Frustrating spins 1 on a triangle with a dangling site

All 4 sites have spin s = 1. H = Σ J Sᵢ·Sⱼ over 4 bonds:
J = 2 on 1–3, 3–4
J = 1 on 2–3
J = x on 1–2
As x rises from 0, bound the first point x* at which the ground state's total spin changes.

Bounds are rounded outwards (lower ones down, upper ones up), and the intercepts and slopes of the states' lines are rounded up. Percentages come from the printed bounds.

Write H = A + xB. For x ≤ 0, Lieb–Mattis applies to the sublattices {1,2,4} and {3}, of spins 3×1 = 3 and 1, so S = 2. Let E be the lowest energy with S = 2, and F that of the other 4 sectors. Certified diagonalization (<0.1 s) gives, at x = 0:
S | multiplets | energy ≥ | slope ⟨B⟩ ≤
0 | 3 | −5.001 | −1.499
1 | 6 | −5.733 | −0.566
2 | 6 | −6.796 | 0.960
3 | 3 | −1.829 | 0.958
4 | 1 | 4.999 | 1.001

Split B into solvable pieces:
  S₁·S₂ ≥ −1×(1 + 1) = −2
So B ≥ −2. By Weyl, F ≥ −5.733 − 2x while E's state at x = 0 gives E ≤ −6.795 + 0.96x, so x* ≥ 1.062/2.96 ≥ 0.358.

E and F are concave, so they lie above their chords and below their states' lines ⟨A⟩ + x⟨B⟩. The spin holds while one of E's lines is under F's chords, and has changed once one of F's lines is under E's chords. A coarse scan first finds the spin changed at x = 1, so start there.
x = 1: E ≥ −5.864 with line −6.751 + 0.889x, and F ≥ −6.646 (S = 0) with line −4.894 − 1.751x.
  −6.795 + 0.96x minus F's chord is −1.062 at 0 and 0.811 at 1, so x* ≥ 1×1.062/1.873 ≥ 0.56.
  −4.894 − 1.751x minus E's chord is 1.902 at 0 and −0.781 at 1, so x* ≤ 1×1.902/2.683 ≤ 0.71.
x = 0.6: E ≥ −6.228 with line −6.785 + 0.931x, and F ≥ −6.221 (S = 1) with line −5.647 − 0.955x.
  [0, 0.6] is safe: at worst, at 0.6, −6.226 < −6.221.
  −6.785 + 0.931x minus F's chord is −0.0054 at 0.6 and 0.792 at 1, so x* ≥ 0.6 + 0.4×0.0054/0.7974 ≥ 0.6027.
  −5.647 − 0.955x minus E's chord is 0.008 at 0.6 and −0.738 at 1, so x* ≤ 0.6 + 0.4×0.008/0.746 ≤ 0.6043.

So 0.6027 ≤ x* ≤ 0.6043. The width is 0.27% of the lower end, and Weyl's bound reached 59% of that end. To first order in x, S = 1 would cross at (−5.733 + 6.796)/(0.96 + 0.566) ≈ 0.697. Classical spins start to cant near 0.667. Further diagonalization finds a ground state with S = 1 at x = 0.606; S = 0 at x = 1, 1.5, 2, 3, 5 and 10.